Rotating before bounding: a compass model on two triangles that share a side

Each site has a spin ½ with Pauli matrices X, Y, Z, and a string is a product of these. Enclose the lowest eigenvalue E₀ of
  (a) H = Y₁Y₂ + X₁X₃ + 3Z₂Z₃ + X₂X₄ + Y₃Y₄
  (b) H = X₁X₂ + Z₁Z₃ − 2Y₂Y₃ + Z₂Z₄ + X₃X₄
  (c) H = X₁X₂ + Z₁Z₃ + 4Y₂Y₃ + Z₂Z₄ + X₃X₄

Bounds, including intermediate ones, are rounded outwards (lower ones down, upper ones up). Percentages come from the rounded numbers as printed.

(a) A sum Σ aP of mutually anticommuting strings squares to Σ a², so it is at least −√(Σ a²). Splitting the terms into such groups,
  Y₁Y₂ + X₁X₃ ≥ −√(1 + 1) = −√2
  3Z₂Z₃ + X₂X₄ + Y₃Y₄ ≥ −√(9 + 1 + 1) = −√11
and E₀ ≥ −√2 − √11 ≥ −4.7309.

A unitary U = exp(iθG/2) keeps the spectrum but changes this bound, so G and θ can be chosen to improve it. A string P that anticommutes with G becomes U†PU = cP + i·sPG, where c = cos θ and s = sin θ. G = Y₁X₂Z₃ with c = 0.96, s = 0.28 sends
  Y₁Y₂ → 0.96Y₁Y₂ + 0.28Z₂Z₃, 3Z₂Z₃ → 2.88Z₂Z₃ − 0.84Y₁Y₂, Y₃Y₄ → 0.96Y₃Y₄ − 0.28Y₁X₂X₃Y₄
and gives H′ = 0.12Y₁Y₂ + 3.16Z₂Z₃ + X₁X₃ + X₂X₄ + 0.96Y₃Y₄ − 0.28Y₁X₂X₃Y₄.
G = X₁Z₂Y₃ with c = 0.96, s = −0.28 sends
  3.16Z₂Z₃ → 3.0336Z₂Z₃ − 0.8848X₁X₃, X₁X₃ → 0.96X₁X₃ + 0.28Z₂Z₃, X₂X₄ → 0.96X₂X₄ − 0.28X₁Y₂Y₃X₄, −0.28Y₁X₂X₃Y₄ → −0.2688Y₁X₂X₃Y₄ + 0.0784Z₁Y₂Z₃Y₄
and gives H″ = 0.12Y₁Y₂ + 3.3136Z₂Z₃ + 0.0752X₁X₃ + 0.96X₂X₄ − 0.28X₁Y₂Y₃X₄ + 0.96Y₃Y₄ − 0.2688Y₁X₂X₃Y₄ + 0.0784Z₁Y₂Z₃Y₄.

Grouping again,
  0.12Y₁Y₂ − 0.28X₁Y₂Y₃X₄ + 0.0784Z₁Y₂Z₃Y₄ ≥ −0.315
  0.0752X₁X₃ − 0.2688Y₁X₂X₃Y₄ ≥ −0.28
  3.3136Z₂Z₃ + 0.96X₂X₄ + 0.96Y₃Y₄ ≥ −3.581
so E₀ ≥ −4.176.

For an upper bound, use the rotated H and take the uniform mixture with Z₂Z₃ = −1, X₁Y₂Y₃X₄ = Y₁X₂X₃Y₄ = 1. Only products of the fixed strings have nonzero means, so ⟨Y₁Y₂⟩ = ⟨X₁X₃⟩ = ⟨X₂X₄⟩ = ⟨Y₃Y₄⟩ = ⟨Z₁Y₂Z₃Y₄⟩ = 0. This gives ⟨H″⟩ = 3.3136·(−1) − 0.28 − 0.2688 = −3.8624.

Hence −4.176 ≤ E₀ ≤ −3.8624, a gap of 8.1% of the trial energy's depth below the spectrum's mean (at 0). Numerically (uncertified) E₀ ≈ −4.1231, so the upper bound has 83% of the slack.

(b) Grouping the terms,
  X₁X₂ + Z₁Z₃ ≥ −√(1 + 1) = −√2
  −2Y₂Y₃ + X₃X₄ + Z₂Z₄ ≥ −√(4 + 1 + 1) = −√6
and E₀ ≥ −√2 − √6 ≥ −3.8638.

G = Z₁Y₂X₃ with c = 0.96, s = 0.28 sends
  Z₁Z₃ → 0.96Z₁Z₃ − 0.28Y₂Y₃, −2Y₂Y₃ → −1.92Y₂Y₃ − 0.56Z₁Z₃, Z₂Z₄ → 0.96Z₂Z₄ + 0.28Z₁X₂X₃Z₄
and gives H′ = X₁X₂ + 0.4Z₁Z₃ − 2.2Y₂Y₃ + 0.96Z₂Z₄ + 0.28Z₁X₂X₃Z₄ + X₃X₄.
G = X₁Z₂Y₃ with c = 0.96, s = −0.28 sends
  X₁X₂ → 0.96X₁X₂ − 0.28Y₂Y₃, −2.2Y₂Y₃ → −2.112Y₂Y₃ − 0.616X₁X₂, 0.28Z₁X₂X₃Z₄ → 0.2688Z₁X₂X₃Z₄ + 0.0784Y₁Y₂Z₃Z₄, X₃X₄ → 0.96X₃X₄ + 0.28X₁Z₂Z₃X₄
and gives H″ = 0.344X₁X₂ − 2.392Y₂Y₃ + 0.4Z₁Z₃ + 0.96Z₂Z₄ + 0.2688Z₁X₂X₃Z₄ + 0.0784Y₁Y₂Z₃Z₄ + 0.96X₃X₄ + 0.28X₁Z₂Z₃X₄.

Grouping again,
  0.344X₁X₂ + 0.4Z₁Z₃ + 0.28X₁Z₂Z₃X₄ ≥ −0.598
  −2.392Y₂Y₃ + 0.96X₃X₄ + 0.96Z₂Z₄ ≥ −2.751
  0.2688Z₁X₂X₃Z₄ + 0.0784Y₁Y₂Z₃Z₄ ≥ −0.28
so E₀ ≥ −3.629.

For an upper bound, use the original H and take these blocks side by side (unnormalized, with Z = 1 on ↑):
  4|↑↑↑⟩ + |↑↑↓⟩ − 2|↑↓↑⟩ − 7|↑↓↓⟩ + 3|↓↑↑⟩ − 5|↓↓↑⟩ − 3|↓↓↓⟩ on sites 1, 2 and 3, with ⟨Z₂⟩ = −61/113, ⟨X₃⟩ = 66/113, ⟨X₁X₂⟩ = −58/113, ⟨Z₁Z₃⟩ = −55/113, ⟨Y₂Y₃⟩ = 70/113
  2|↑⟩ − |↓⟩ on site 4, with ⟨X₄⟩ = −4/5, ⟨Z₄⟩ = 3/5
A term's mean is the product of its parts' means in the blocks. This gives ⟨H⟩ = −58/113 − 55/113 − 2·(70/113) + (−61/113)·(3/5) + (66/113)·(−4/5) = −1712/565 ≤ −3.0300.

Hence −3.629 ≤ E₀ ≤ −3.0300, a gap of 20% of the trial energy's depth below the spectrum's mean (at 0). Numerically E₀ ≈ −3.4641, so the upper bound has 72% of the slack.

(c) Grouping the terms,
  X₁X₂ + Z₁Z₃ ≥ −√(1 + 1) = −√2
  4Y₂Y₃ + X₃X₄ + Z₂Z₄ ≥ −√(16 + 1 + 1) = −3√2
and E₀ ≥ −4√2 ≥ −5.6569.

G = Z₁Y₂X₃ with c = 0.96, s = −0.28 sends
  Z₁Z₃ → 0.96Z₁Z₃ + 0.28Y₂Y₃, 4Y₂Y₃ → 3.84Y₂Y₃ − 1.12Z₁Z₃, Z₂Z₄ → 0.96Z₂Z₄ − 0.28Z₁X₂X₃Z₄
and gives H′ = X₁X₂ − 0.16Z₁Z₃ + 4.12Y₂Y₃ + 0.96Z₂Z₄ − 0.28Z₁X₂X₃Z₄ + X₃X₄.
G = X₁Z₂Y₃ with c = 0.96, s = 0.28 sends
  X₁X₂ → 0.96X₁X₂ + 0.28Y₂Y₃, 4.12Y₂Y₃ → 3.9552Y₂Y₃ − 1.1536X₁X₂, −0.28Z₁X₂X₃Z₄ → −0.2688Z₁X₂X₃Z₄ + 0.0784Y₁Y₂Z₃Z₄, X₃X₄ → 0.96X₃X₄ − 0.28X₁Z₂Z₃X₄
and gives H″ = −0.1936X₁X₂ + 4.2352Y₂Y₃ − 0.16Z₁Z₃ + 0.96Z₂Z₄ − 0.2688Z₁X₂X₃Z₄ + 0.0784Y₁Y₂Z₃Z₄ + 0.96X₃X₄ − 0.28X₁Z₂Z₃X₄.

Grouping again,
  −0.1936X₁X₂ − 0.16Z₁Z₃ − 0.28X₁Z₂Z₃X₄ ≥ −0.377
  4.2352Y₂Y₃ + 0.96X₃X₄ + 0.96Z₂Z₄ ≥ −4.448
  −0.2688Z₁X₂X₃Z₄ + 0.0784Y₁Y₂Z₃Z₄ ≥ −0.28
so E₀ ≥ −5.105.

For an upper bound, use the rotated H and take the uniform mixture with Y₂Y₃ = −1, X₁Z₂Z₃X₄ = Z₁X₂X₃Z₄ = 1. Then ⟨X₁X₂⟩ = ⟨Z₁Z₃⟩ = ⟨Z₂Z₄⟩ = ⟨Y₁Y₂Z₃Z₄⟩ = ⟨X₃X₄⟩ = 0. This gives ⟨H″⟩ = 4.2352·(−1) − 0.2688 − 0.28 = −4.784.

Hence −5.105 ≤ E₀ ≤ −4.784, a gap of 6.7% of the trial energy's depth below the spectrum's mean (at 0). Numerically E₀ ≈ −4.8990, so the lower bound has 64% of the slack.